Low levels of a power plus a logarithm, bounded by tangent power laws

In the continuum in three dimensions, H = −∇² + V(r) (ħ = 1, mass ½), with V(r) = r + 0.2 ln r. A level (n,ℓ) has n radial nodes and angular momentum ℓ. Bound (0,0), (0,1), (1,0), (0,2), (1,1), (0,3), (1,2), (1,3) and (3,0), with errors relative to each level's kinetic energy.

Bounds are rounded outwards (lower ones down, upper ones up). Errors and gaps come from the printed numbers.

Here V′ = 0.2/r + 1 is positive, and V″ = −0.2/r². If V is a convex function of h(r), each tangent c + a h lies below V and bounds every level from below, by min–max. Concavity gives upper bounds. Any contact radius t is valid. The tables round the best t, and give the tangent's a and c, the level in the potential a h, and the bound that results. Errors are measured from the middle of the node count's intervals, in the last table.

For h = −1/r, rV″ + 2V′ = 0.2/r + 2 is positive, so V is convex in h. Then a = 0.2t + t² and c = 0.2 + 2t + 0.2 ln(t). The Coulomb levels give E ≥ c − 0.25a²/N², with N = n + ℓ + 1. This is best where t³V′ = 0.2t² + t³ equals 2N².
level | N | t | a | c | level of a h | lower | error
(0,0) | 1 | 1.2 | 1.680 | 2.6365 | −0.7056 | 1.930 | 55%
(0,1) | 2 | 1.94 | 4.152 | 4.213 | −1.077 | 3.13 | 32%
(1,0) | 2 | 1.94 | 4.152 | 4.213 | −1.077 | 3.13 | 79%
(0,2) | 3 | 2.6 | 7.280 | 5.591 | −1.472 | 4.11 | 23%
(1,1) | 3 | 2.6 | 7.280 | 5.591 | −1.472 | 4.11 | 58%
(0,3) | 4 | 3.1 | 10.23 | 6.626 | −1.635 | 4.99 | 17%
(1,2) | 4 | 3.1 | 10.23 | 6.626 | −1.635 | 4.99 | 46%
(1,3) | 5 | 3.6 | 13.68 | 7.656 | −1.871 | 5.78 | 38%
(3,0) | 4 | 3.1 | 10.23 | 6.626 | −1.635 | 4.99 | 88%

For h = r², rV″ − V′ = −0.4/r − 1 is negative, so V is concave in h. Then a = 0.1/t² + 0.5/t and c = 0.1(−1 + 5t + 2 ln(t)). The oscillator gives E ≤ c + M√a, with M = 4n + 2ℓ + 3. This is best where t³V′ = 0.2t² + t³ equals 0.5M².
level | M | t | a | c | level of a h | upper | error
(0,0) | 3 | 1.59 | 0.35402 | 0.7877 | 1.7850 | 2.573 | 20%
(0,1) | 5 | 2.3 | 0.2363 | 1.217 | 2.431 | 3.65 | 12%
(1,0) | 7 | 2.8 | 0.1913 | 1.506 | 3.062 | 4.57 | 22%
(0,2) | 7 | 2.8 | 0.1913 | 1.506 | 3.062 | 4.57 | 8.4%
(1,1) | 9 | 3.4 | 0.1557 | 1.845 | 3.551 | 5.40 | 18%
(0,3) | 9 | 3.4 | 0.1557 | 1.845 | 3.551 | 5.40 | 6.6%
(1,2) | 11 | 3.9 | 0.13478 | 2.1222 | 4.0384 | 6.17 | 15%
(1,3) | 13 | 4.3 | 0.1217 | 2.342 | 4.535 | 6.88 | 13%
(3,0) | 15 | 4.8 | 0.1085 | 2.614 | 4.941 | 7.56 | 22%

For h = ln r, rV″ + V′ = 1 is positive, so V is convex in h. Then a = 0.2 + t and c = t − t ln(t). By scaling, E ≥ c + a[ε − ½ ln a], where ε is a node-count bound for −∇² + ln r.
level | ε | t | a | c | level of a h | lower | error
(0,0) | 1.0443 | 1.37 | 1.5700 | 0.9387 | 1.2855 | 2.224 | 21%
(0,1) | 1.6411 | 2.1 | 2.300 | 0.542 | 2.817 | 3.35 | 13%
(1,0) | 1.8474 | 2.4 | 2.600 | 0.29888 | 3.56108 | 3.85 | 28%
(0,2) | 2.0133 | 2.7 | 2.900 | 0.018 | 4.295 | 4.31 | 9.1%
(1,1) | 2.1509 | 2.9 | 3.100 | −0.188 | 4.914 | 4.72 | 22%
(0,3) | 2.2841 | 3.2 | 3.400 | −0.522 | 5.686 | 5.16 | 7.1%
(1,2) | 2.3874 | 3.5 | 3.700 | −0.885 | 6.413 | 5.52 | 18%
(1,3) | 2.5797 | 3.9 | 4.100 | −1.408 | 7.684 | 6.27 | 15%
(3,0) | 2.5957 | 4 | 4.200 | −1.545 | 7.888 | 6.34 | 30%

For h = r, V″ = −0.2/r² is negative, so V is concave in h. Then a = 0.2/t + 1 and c = 0.2(ln(t) − 1). By scaling, E ≤ c + ε a^(2/3), where ε is a node-count bound for −∇² + r.
level | ε | t | a | c | level of a h | upper | error
(0,0) | 2.3382 | 1.49 | 1.1342 | −0.1202 | 2.5430 | 2.423 | 2.7%
(0,1) | 3.3613 | 2.2 | 1.0909 | −0.0423 | 3.5620 | 3.520 | 1.1%
(1,0) | 4.088 | 2.7 | 1.0741 | −0.0013 | 4.2875 | 4.287 | 2.4%
(0,2) | 4.2482 | 2.8 | 1.07143 | 0.00592 | 4.44816 | 4.4541 | 0.60%
(1,1) | 4.8845 | 3.2 | 1.0625 | 0.0326 | 5.0860 | 5.119 | 1.4%
(0,3) | 5.051 | 3.3 | 1.060606 | 0.03878 | 5.25307 | 5.2919 | 0.40%
(1,2) | 5.6298 | 3.7 | 1.05405 | 0.0617 | 5.8309 | 5.893 | 1.0%
(1,3) | 6.3322 | 4.2 | 1.04762 | 0.0870 | 6.5317 | 6.619 | 0.73%
(3,0) | 6.7868 | 4.5 | 1.04444 | 0.1008 | 6.9864 | 7.088 | 1.6%

A validated node count gives the true levels. They are shown with the gap between the best bounds above, the uncertified kinetic energy and mean radius, and the local power 1 + rV″/V′ there:
level | E between | envelope gap | ⟨T⟩ | ⟨r⟩ | power
(0,0) | 2.3999 and 2.4000 | 23% | 0.847 | 1.49 | 0.88
(0,1) | 3.5068 and 3.5069 | 14% | 1.19 | 2.18 | 0.92
(1,0) | 4.2532 and 4.2533 | 31% | 1.43 | 2.66 | 0.93
(0,2) | 4.44516 and 4.44517 | 9.7% | 1.48 | 2.77 | 0.93
(1,1) | 5.0946 and 5.0947 | 23% | 1.70 | 3.19 | 0.94
(0,3) | 5.28497 and 5.28498 | 7.5% | 1.75 | 3.30 | 0.94
(1,2) | 5.8736 and 5.8737 | 19% | 1.94 | 3.69 | 0.95
(1,3) | 6.6031 and 6.6032 | 16% | 2.18 | 4.16 | 0.95
(3,0) | 7.0498 and 7.0499 | 32% | 2.33 | 4.46 | 0.96

Of the eight steps between these levels in order of energy, the envelopes prove (0,0) < (0,1), (0,1) < (1,0), (1,0) < (0,2), (0,2) < (1,1), (1,1) < (0,3), (0,3) < (1,2) and (1,2) < (1,3). Convexity in −1/r itself (Baumgartner–Grosse–Martin) puts (1,0) above (0,1), (1,1) above (0,2) and (1,2) above (0,3), in fact by 0.75, 0.65 and 0.59. Concavity in r² puts (1,0) below (0,2) and (1,1) below (0,3), in fact by 0.19 and 0.19.